Ground-state bootstrap of a tetrahedron of double wells

On the whole of ℝ⁴, with ħ = 1, H = ½(p_x² + p_y² + p_z² + p_w²) + V and
  V = −2(x² + y² + z² + w²) + 0.5(x⁴ + y⁴ + z⁴ + w⁴) + 0.25(x²w² + x²y² + x²z² + y²w² + y²z² + z²w²).
Bound the ground energy E₀ on both sides.

Bounds, including derived ones, are rounded outwards (lower ones down, upper ones up). Widths, growth factors and percentages come from the printed numbers, and keep two significant digits.

Expanded, V = 0.5x⁴ + 0.25x²y² + 0.25x²z² + 0.25x²w² + 0.5y⁴ + 0.25y²z² + 0.25y²w² + 0.5z⁴ + 0.25z²w² + 0.5w⁴ − 2x² − 2y² − 2z² − 2w². The ground state is invariant under w → −w, z → −z, y → −y, x → −x, (z, w) → (w, z), (y, z) → (z, y) and (x, y) → (y, x). The partial derivatives of V are
  V_x = 2x³ + 0.5xy² + 0.5xz² + 0.5xw² − 4x
  V_y = 0.5x²y + 2y³ + 0.5yz² + 0.5yw² − 4y
  V_z = 0.5x²z + 0.5y²z + 2z³ + 0.5zw² − 4z
  V_w = 0.5x²w + 0.5y²w + 0.5z²w + 2w³ − 4w
Stationarity, ⟨[H, O]⟩ = 0, gives
  O = xp_x: ⟨p_x²⟩ = 2⟨x⁴⟩ + 0.5⟨x²y²⟩ + 0.5⟨x²z²⟩ + 0.5⟨x²w²⟩ − 4⟨x²⟩
So E₀ = ⟨ε⟩, with ε = 1.5x⁴ + 0.75x²y² + 0.75x²z² + 0.75x²w² + 1.5y⁴ + 0.75y²z² + 0.75y²w² + 1.5z⁴ + 0.75z²w² + 1.5w⁴ − 4x² − 4y² − 4z² − 4w².

Every state has ⟨O†O⟩ ≥ 0, and the ground state also has ⟨O†[H, O]⟩ ≥ 0, as O cannot lower its energy. For O = ∂_x + W, with a polynomial W, these are ⟨P⟩ ≥ 0 and ⟨N⟩ ≥ 0, where
  P = xV_x + W² − W_x, N = ½V_xx − 2WV_x + 0.5|∇W|², and likewise in the other variables.

From below:
  O = ∂_x + 0.4x: P₁ = 2x⁴ + 0.5x²y² + 0.5x²z² + 0.5x²w² − 3.84x² − 0.4
  O = ∂_y + 0.4y: P₂ = 0.5x²y² + 2y⁴ + 0.5y²z² + 0.5y²w² − 3.84y² − 0.4
  O = ∂_z + 0.4z: P₃ = 0.5x²z² + 0.5y²z² + 2z⁴ + 0.5z²w² − 3.84z² − 0.4
  O = ∂_w + 0.4w: P₄ = 0.5x²w² + 0.5y²w² + 0.5z²w² + 2w⁴ − 3.84w² − 0.4
  ε − 0.5P₁ − 0.5P₂ − 0.5P₃ − 0.5P₄ = 0.5x⁴ + 0.25x²y² + 0.25x²z² + 0.25x²w² + 0.5y⁴ + 0.25y²z² + 0.25y²w² + 0.5z⁴ + 0.25z²w² + 0.5w⁴ − 2.08x² − 2.08y² − 2.08z² − 2.08w² + 0.8
This equals −4.2 + vᵀGv, where the positive pivots of G's Gaussian elimination show that it is a sum of squares:
  v = (w², z², y², x², 1), G = [0.5, 0.125, 0.125, 0.125, −1.04; 0.125, 0.5, 0.125, 0.125, −1.04; 0.125, 0.125, 0.5, 0.125, −1.04; 0.125, 0.125, 0.125, 0.5, −1.04; −1.04, −1.04, −1.04, −1.04, 5], pivots ≈ 0.50, 0.47, 0.45, 0.44, 0.056
Hence E₀ ≥ −4.2.

From above:
  O = ∂_x + 1.4x: N₅ = −5.6x⁴ − 1.4x²y² − 1.4x²z² − 1.4x²w² + 14.2x² + 0.25y² + 0.25z² + 0.25w² − 1.02
  O = ∂_y + 1.4y: N₆ = −1.4x²y² − 5.6y⁴ − 1.4y²z² − 1.4y²w² + 0.25x² + 14.2y² + 0.25z² + 0.25w² − 1.02
  O = ∂_z + 1.4z: N₇ = −1.4x²z² − 1.4y²z² − 5.6z⁴ − 1.4z²w² + 0.25x² + 0.25y² + 14.2z² + 0.25w² − 1.02
  O = ∂_w + 1.4w: N₈ = −1.4x²w² − 1.4y²w² − 1.4z²w² − 5.6w⁴ + 0.25x² + 0.25y² + 0.25z² + 14.2w² − 1.02
  −ε − 0.27N₅ − 0.27N₆ − 0.27N₇ − 0.27N₈ = 0.012x⁴ + 0.006x²y² + 0.006x²z² + 0.006x²w² + 0.012y⁴ + 0.006y²z² + 0.006y²w² + 0.012z⁴ + 0.006z²w² + 0.012w⁴ − 0.0365x² − 0.0365y² − 0.0365z² − 0.0365w² + 1.1016
This equals 1 + vᵀGv:
  v = (w², z², y², x², 1), G = [0.012, 0.003, 0.003, 0.003, −0.01825; 0.003, 0.012, 0.003, 0.003, −0.01825; 0.003, 0.003, 0.012, 0.003, −0.01825; 0.003, 0.003, 0.003, 0.012, −0.01825; −0.01825, −0.01825, −0.01825, −0.01825, 0.1016], pivots ≈ 0.012, 0.011, 0.011, 0.011, 0.038
Hence E₀ ≤ −1.

Give weight 1 to x, y, z and w and weight 2 to each momentum. Both conditions, for all O up to a total weight, and stationarity, for products of two such O, form a semidefinite program in the moments. Its least and greatest ⟨H⟩ bound E₀, and its duals are checked exactly. The width between the bounds is relative to the zero-point energy, E₀ − min V ≈ 2.73.

constraints | free moments | lower | upper | width | seconds
⟨V⟩ with position moments only | 3 | −4.5715 | none | — | 0.04
weight 2, without ⟨O†[H, O]⟩ ≥ 0 | 3 | −4.15 | none | — | 0.2
weight 2 (19 operators) | 3 | −4.15 | −1.07 | 1.1 | 0.1
weight 3 (55 operators) | 7 | −2.00 | −1.07 | 0.34 | 0.6
weight 4 (140 operators) | 14 | −1.8477 | −1.50 | 0.13 | 2
weight 5 (316 operators) | 25 | −1.84380 | −1.826 | 0.0065 | 5
weight 6 (660 operators) | 44 | −1.8436586 | −1.84336 | 1.1×10⁻⁴ | 13
weight 7 (1284 operators) | 74 | −1.8436543 | −1.8436505 | 1.4×10⁻⁶ | 60

Trial states give E₀ ≤ −1.806 (Hartree product) and E₀ ≤ −1.8436519 (26 oscillator states a variable). The bootstrap's upper bound passes the first at weight 5.

With constraints left out at weight 6, each bound's distance from the opposite end of the best interval, [−1.8436543, −1.8436519], grows by the factor in brackets:

restriction | lower | upper
no O above weight 2 mixes variables | −1.874 (×4500) | −1.55 (×1000)
no O above weight 2 mixes three variables | −1.843674 (×3.3) | −1.84298 (×2.3)
⟨O†O⟩ only without momenta | −1.84431 (×98) | −1.831 (×43)
⟨O†[H, O]⟩ ≥ 0 only to weight 5, stationarity kept | −1.84380 (×22) | −1.826 (×60)

The same constraints bound other means. The further columns are uncertified.

mean of | certified at weight 6 | a loose optimum at weight 2, without ⟨O†[H, O]⟩ ≥ 0 | Hartree product state
x² | [0.82372, 0.82377] | 1.19 | 0.81
x²y² | [0.63094, 0.63104] | 1.42 | 0.66
x⁴ | [1.41610, 1.41622] | 1.42 | 1.37
p_x² | [0.48376, 0.48389] | 0.21 | 0.48

O = z − 0.02x²z − 0.02y²z − 0.1z³ − 0.02zw² has zero mean, ⟨O[H, O]⟩ ≤ 0.2817 and ⟨O²⟩ ≥ 0.5127, so E₁ − E₀ ≤ 0.550 (diagonalization gives 0.538). A Gaussian with variances 0.62, 0.62, 0.62 and 0.62 gives E₀ ≤ −1.270, above the best upper bound by 21% of the zero-point energy. The harmonic approximation min V + ½Σω, with min V ≈ −4.571 and ω ≈ 1.85, 1.85, 1.85, 2.83, gives −0.381, which is provably too high.